The best order of 6 unequal ions on a ring

6 classical particles move on a circle of radius 1: 2 of kind A (charge q = 2), 1 of kind B (charge q = 3), 1 of kind C (charge q = 4) and 2 of kind D (charge q = 6). A pair at chord distance r adds qq′/r. Find the order in the ground state, and enclose its energy E₀.

Bounds, including the cost of other orders, are rounded outwards (lower ones down, upper ones up), and the closest rival's energy down and its slack up. Percentages come from the printed bounds.

Clusters first. Each pair is best off diametrically opposite, which gives AA 1 × 2, AB 2 × 3, AC 2 × 4, AD 4 × 6, BC 1 × 6, BD 2 × 9, CD 2 × 12, DD 1 × 18. So E₀ ≥ 106. The sum of a triple's three such pair energies has the minimum (certified as below) AAB 9.206 (×1), AAC 11.437 (×1), AAD 15.816 (×2), ABC 14.893 (×2), ABD 20.409 (×4), ACD 24.912 (×4), ADD 33.750 (×2), BCD 30.938 (×2), BDD 41.122 (×1), CDD 48.317 (×1). Each pair lies in 4 triples, and dividing the total by 4 gives E₀ ≥ 120.54. The 15 clusters of 4, divided by 6, give 132.02. The 6 clusters of 5, divided by 4, give 141.74.

In a fixed cyclic order a pair's angle θ stays between 0 and 2π, and with r = 2 sin(θ/2) its energy has a second derivative of at least (1/8)qq′. Under shifts δ with Σqδ = 0, the pairs' Taylor terms ½ × (1/8)qq′(δ − δ′)² add up to (23/16)Σqδ², as Σq = 23. So trial angles with net torques G (per radian) bound their whole order by E ≥ E_trial − Σ (4/23)G²/q. Take ACBDAD at 0, 51.5, 109.5, 177.2, 238.5, 299.7 degrees. For each later particle, a row gives the distance, the pair energy and the torque on that particle, each calculated from the angles.
A₁ | 0.869, 9.207144, 9.5442 | 1.633, 3.673582, 1.2981 | 1.999, 6.001792, 0.0733 | 1.745, 2.292274, −0.6419 | 1.005, 11.945872, −10.2832
C₂ | 0.97, 12.375992, 11.1634 | 1.78, 13.48595, 3.458 | 1.996, 4.007475, −0.1226 | 1.656, 14.491698, −4.9058
B₃ | 1.114, 16.157392, 12.0451 | 1.805, 3.323786, 0.7927 | 1.992, 9.035772, −0.4032
D₄ | 1.02, 11.769498, 9.9308 | 1.753, 20.530912, 5.6318
A₅ | 1.018, 11.78686, 9.9652
particle | G | slack
A₁ | 0.0095 | 7.8×10⁻⁶
C₂ | −0.0488 | 0.00010
B₃ | 0.0269 | 4.2×10⁻⁵
D₄ | 0.0138 | 5.5×10⁻⁶
A₅ | −0.0062 | 3.3×10⁻⁶
D₆ | 0.0048 | 6.7×10⁻⁷
The rows' pair energies sum to 33.120664 + 44.361115 + 28.51695 + 32.30041 + 11.78686. The minimum for ACBDAD is therefore in [150.08583, 150.08600].

trial for ACBDAD | lower | upper | gap/E₀
equal spacing | 147.3 | 150.8 | 2.3%
equilibrium rounded to 5° | 149.39 | 150.20 | 0.54%
equilibrium rounded to 1° | 150.027 | 150.095 | 0.045%
equilibrium rounded to 0.1° | 150.08583 | 150.08600 | 0.00011%
Measured from the final upper bound, the cluster bounds leave 29%, 20%, 12% and 5.6%.

The closest rival, ACADBD, taken at 0, 51.4, 102.7, 163, 231.4, 299.7, has the torques 0.024, −0.051, 0.017, 0.043, −0.039, 0.007, so it can't go below its energy less its slack, 150.1272 − 0.0004 = 150.1268. Certifying all 16 orders (up to rotation and reflection) at their equilibria, in interval arithmetic, took 0.02 s.
rank | order | spacings, each to the nearest degree | E, at least
1 | ACBDAD | 51, 58, 68, 61, 61, 60 | 150.08597
2 | ACADBD | 51, 51, 60, 68, 68, 60 | 150.1272
3 | ABDACD | 46, 67, 60, 52, 74, 60 | 150.1754
4 | ABDCAD | 46, 67, 74, 52, 60, 60 | 150.1784
5 | ABCDAD | 46, 58, 74, 61, 61, 60 | 150.1787
6 | AADBCD | 40, 60, 68, 59, 74, 60 | 150.222
7 | ABDADC | 46, 67, 61, 61, 74, 51 | 150.223
8 | AACDBD | 40, 51, 74, 69, 68, 59 | 150.316
9 | ABADCD | 46, 46, 60, 75, 75, 60 | 150.331
10 | ABCADD | 46, 57, 51, 61, 85, 60 | 150.363
11 | ABDDAC | 46, 67, 85, 60, 51, 50 | 150.425
12 | AABDCD | 39, 45, 67, 75, 75, 59 | 150.435
13 | AACBDD | 40, 50, 58, 68, 85, 60 | 150.473
14 | ABACDD | 45, 45, 51, 74, 85, 60 | 150.546
15 | AABCDD | 39, 45, 57, 74, 85, 59 | 150.602
16 | AABDDC | 39, 45, 67, 85, 74, 50 | 150.668
The first equilibrium's energy is at most 150.08598. So 150.08597 ≤ E₀ ≤ 150.08598, and the ground state is ACBDAD. Any inequivalent order costs at least 0.041 more, about 0.027% of E₀.